A strict-correlation bound on the ground state of four electrons hopping on 10 sites of a triangular lattice

A finite lattice model has four spin-½ electrons, at most two per site. Along two unit vectors at 60°, the sites are A (3,0), B (2,1), C (3,1), D (1,2), E (2,2), F (3,2), G (0,3), H (1,3), J (2,3), K (1,4):

     A
    B C
   D E F
  G H J
     K

The softened Coulomb pair energy 300/√(r² + 9) is rounded to w = 95, 87, 83, 75, 71, 65 at squared distances r² = 1, 3, 4, 7, 9, 12. A pair on one site has w = 100. A trap 10r² around E gives the rounded site energies v = A 30, B 10, C 10, D 10, E 0, F 10, G 30, H 10, J 10, K 30. With n_i counting the particles on site i, the Hamiltonian is Ĥ = T + Σ v_i n_i + W, where W is the total repulsion and T hops with amplitude −t = −20 along the bonds AB, AC, BC, BD, BE, CE, CF, DE, DG, DH, EF, EH, EJ, FJ, GH, HJ, HK, JK. E₀ is its lowest eigenvalue.

Bounds are rounded outwards (lower ones down, upper ones up). Gaps come from the printed numbers.

The pair energies are
    A   B   C   D   E   F   G   H   J   K
A 100  95  95  83  87  83  71  75  75  65
B     100  95  95  95  87  83  87  83  75
C         100  87  95  95  75  83  87  75
D             100  95  83  95  95  87  83
E                 100  95  87  95  95  87
F                     100  75  87  95  83
G                         100  95  83  87
H                             100  95  95
J                                 100  95
K                                     100

Upper bounds. Without hopping, the best configuration (list of occupied sites) is ADFK, with repulsion 83 + 83 + 65 + 83 + 83 + 83 = 480 and site energy 80, so E₀ ≤ 560. A trial vector from diagonalizing 2025 states of least |S_z| gives E₀ ≤ 334.44, with ⟨n⟩ = A 0.38, B 0.50, C 0.66, D 0.24, E 0.45, F 0.20, G 0.19, H 0.67, J 0.40, K 0.31. Gaps are relative to the 225.56 that hopping gains.

Lower bounds. For any potential u, Ĥ = (T + Σ (v_i + u_i) n_i) + (W − Σ u_i n_i). The first part describes free fermions, and is at least the sum of its lowest filled levels, which are rounded down here. The second is classical, and is at least its minimum over the 615 configurations.
1. Take u = 0. The filled levels sum to −2·71.66 − 2·26.70 = −196.72. The classical minimum is 459, at AAGK. So E₀ ≥ 262.28 (gap 32%).
2. Take u = −v, which leaves bare hopping. The filled levels sum to −2·80.33 − 2·42.26 = −245.18. The classical minimum is 480 + 80 = 560, at ADFK. So E₀ ≥ 314.82 (gap 8.7%).
3. Take the mean field of the trial occupations, Σ_{j≠i} w_ij ⟨n_j⟩ + 50⟨n_i⟩, rounded and shifted: u = (0, 18, 8, 31, 34, 28, 9, 10, 20, 2). The filled levels sum to −2·50.48 − 2·16.51 = −133.98. The classical minimum is 532 − 118 = 414, at DDFF. So E₀ ≥ 280.02 (gap 24%).
4. Maximize over u, which is Kohn–Sham theory with the strictly correlated functional, and round: u = (0, 26, 23, 26, 40, 21, 3, 27, 22, 1). The filled levels sum to −2·44.89 − 2·8.92 = −107.62. The classical minimum is 506 − 74 = 432, at ADFH (tied with 14 others). So E₀ ≥ 324.38 (gap 4.5%).

Before u is rounded, mixtures of the free ground states and of the classical minima share one density, A 0.42, B 0.49, C 0.64, D 0.24, E 0.46, F 0.21, G 0.19, H 0.62, J 0.42, K 0.32 (uncertified; rounding makes them total 4.01). The determinant of the filled levels is itself a trial state, with energy at most 335.6. The gap of 10.06 has two sources: the trial vector lies 0.93 above step 4's sum of levels and 9.13 above its classical minimum. Eight of the vector's likeliest configurations are
configuration | repulsion W | Σu | W − Σu above its minimum | probability
BCHJ | 95 + 87 + 83 + 83 + 87 + 95 = 530 | 98 | 0 | 0.024
BCHH | 95 + 87 + 87 + 83 + 83 + 100 = 535 | 103 | 0 | 0.018
ACHJ | 95 + 75 + 75 + 83 + 87 + 95 = 510 | 72 | 6 | 0.015
BCHK | 95 + 87 + 75 + 83 + 75 + 95 = 510 | 77 | 1 | 0.015
CCHJ | 100 + 83 + 87 + 83 + 87 + 95 = 535 | 95 | 8 | 0.013
BCEH | 95 + 95 + 87 + 95 + 83 + 95 = 550 | 116 | 2 | 0.013
ABHJ | 95 + 75 + 75 + 87 + 83 + 95 = 510 | 75 | 3 | 0.013
CEHJ | 95 + 83 + 87 + 95 + 95 + 95 = 550 | 112 | 6 | 0.012

Changing the hopping, with u optimized anew and each gap relative to that hopping's gain:
t | E₀ ≥, with u = 0 | E₀ ≥, best u | E₀ ≤ | gap
2 | 468.5 | 542.73 | 549.87 | 70%
5 | 438.9 | 507.14 | 516.08 | 20%
20 | 262.2 | 324.38 | 334.44 | 4.5%
50 | −103.3 | −43.06 | −32.68 | 1.8%
200 | −1940.9 | −1881.65 | −1871.06 | 0.44%